Testing a trial state with one node for a quartic single well

A particle on the line has H = −d²/dx² + V with V = x⁴ − x³/4 − x/2 (ħ²/2m = 1). E₀ < E₁ < … are its levels. The state ψ = (x − 2/3)φ with φ = e^(−3(x − 1/4)²/4) has as many nodes as the eigenfunction of E₁, and mean energy C. Prove or refute the claim E₁ ≤ C.

Bounds are rounded outwards (lower ones down, upper ones up), and C is rounded towards E₁. Gaps and percentages come from the rounded numbers as printed.

The variational principle covers the trial state only if it is orthogonal to the exact lowest state. Here ψ′/φ = −3x²/2 + 11x/8 + 3/4. Averaging over the normalized φ², x is Gaussian with mean 1/4 and variance 1/3, so ⟨x⟩ = 1/4, ⟨x²⟩ = 19/48, ⟨x³⟩ = 17/64, ⟨x⁴⟩ = 355/768, ⟨x⁵⟩ = 481/1024 and ⟨x⁶⟩ = 32729/36864. Then
  norm = ⟨x² − 4x/3 + 4/9⟩ = 19/48 − 1/3 + 4/9 = 73/144
  kinetic = ⟨9x⁴/4 − 33x³/8 − 23x²/64 + 33x/16 + 9/16⟩ = 1065/1024 − 561/512 − 437/3072 + 33/64 + 9/16 = 169/192
  potential = ⟨x⁶ − 19x⁵/12 + 7x⁴/9 − 11x³/18 + 2x²/3 − 2x/9⟩ = 32729/36864 − 9139/12288 + 2485/6912 − 187/1152 + 19/72 − 1/18 = 3799/6912
so C = (169/192 + 3799/6912)/(73/144) = 9883/3504 < 2.83.

The harmonic potential V₀ = 9x²/4 − 3x/4 has levels eₙ = (3/2)(2n + 1) − 1/16. Since
  V − V₀ + 11/8 = x⁴ − x³/4 − 9x²/4 + x/4 + 11/8 = (x² − x/8 − 7/6)² + (1/32)(x − 2/3)² + 7x²/192 ≥ 0
min–max gives E₁ ≥ 71/16 − 11/8 = 49/16. That exceeds C, so the claim is false.

A second Ritz value is always an upper bound. Take φ = e^(−5(x − 1/6)²/6) and the orthogonal χ = (x − 1/6)φ. Matrix elements are taken as (g, Hh) = ∫(g′h′ + Vgh). Averaging over the normalized φ², x is Gaussian with mean 1/6 and variance 3/10, so ⟨x⟩ = 1/6, ⟨x²⟩ = 59/180, ⟨x³⟩ = 167/1080, ⟨x⁴⟩ = 10393/32400, ⟨x⁵⟩ = 9293/38880 and ⟨x⁶⟩ = 607687/1166400. Then
  (φ, Hφ) = ⟨x⁴ − x³/4 + 25x²/9 − 77x/54 + 25/324⟩ = 10393/32400 − 167/4320 + 295/324 − 77/324 + 25/324 = 66881/64800
  (φ, Hχ) = ⟨x⁵ − 5x⁴/12 + 203x³/72 − 17x²/9 − 73x/54 + 515/1944⟩ = 9293/38880 − 10393/77760 + 33901/77760 − 1003/1620 − 73/324 + 515/1944 = −11/288
  (χ, Hχ) = ⟨x⁶ − 7x⁵/12 + 26x⁴/9 − 1019x³/432 − 73x²/27 + 2033x/1944 + 10609/11664⟩ = 607687/1166400 − 65051/466560 + 135109/145800 − 170173/466560 − 4307/4860 + 2033/11664 + 10609/11664 = 49297/43200
  ‖χ‖² = ⟨x² − x/3 + 1/36⟩ = 59/180 − 1/18 + 1/36 = 3/10
The Ritz values solve (E − 66881/64800)(E − 49297/12960) = 605/124416, so E₀ ≤ 156683/64800 − √((1663/1200)² + 605/124416) < 1.04 and E₁ ≤ 156683/64800 + √((1663/1200)² + 605/124416) < 3.81.

So 3.06 ≤ E₁ ≤ 3.81, a gap of 27% of the spacing E₁ − E₀ (2.76). Numerically (uncertified) E₁ ≈ 3.743. On the same scale the lower bound misses it by 25%, and the upper by 2.4%.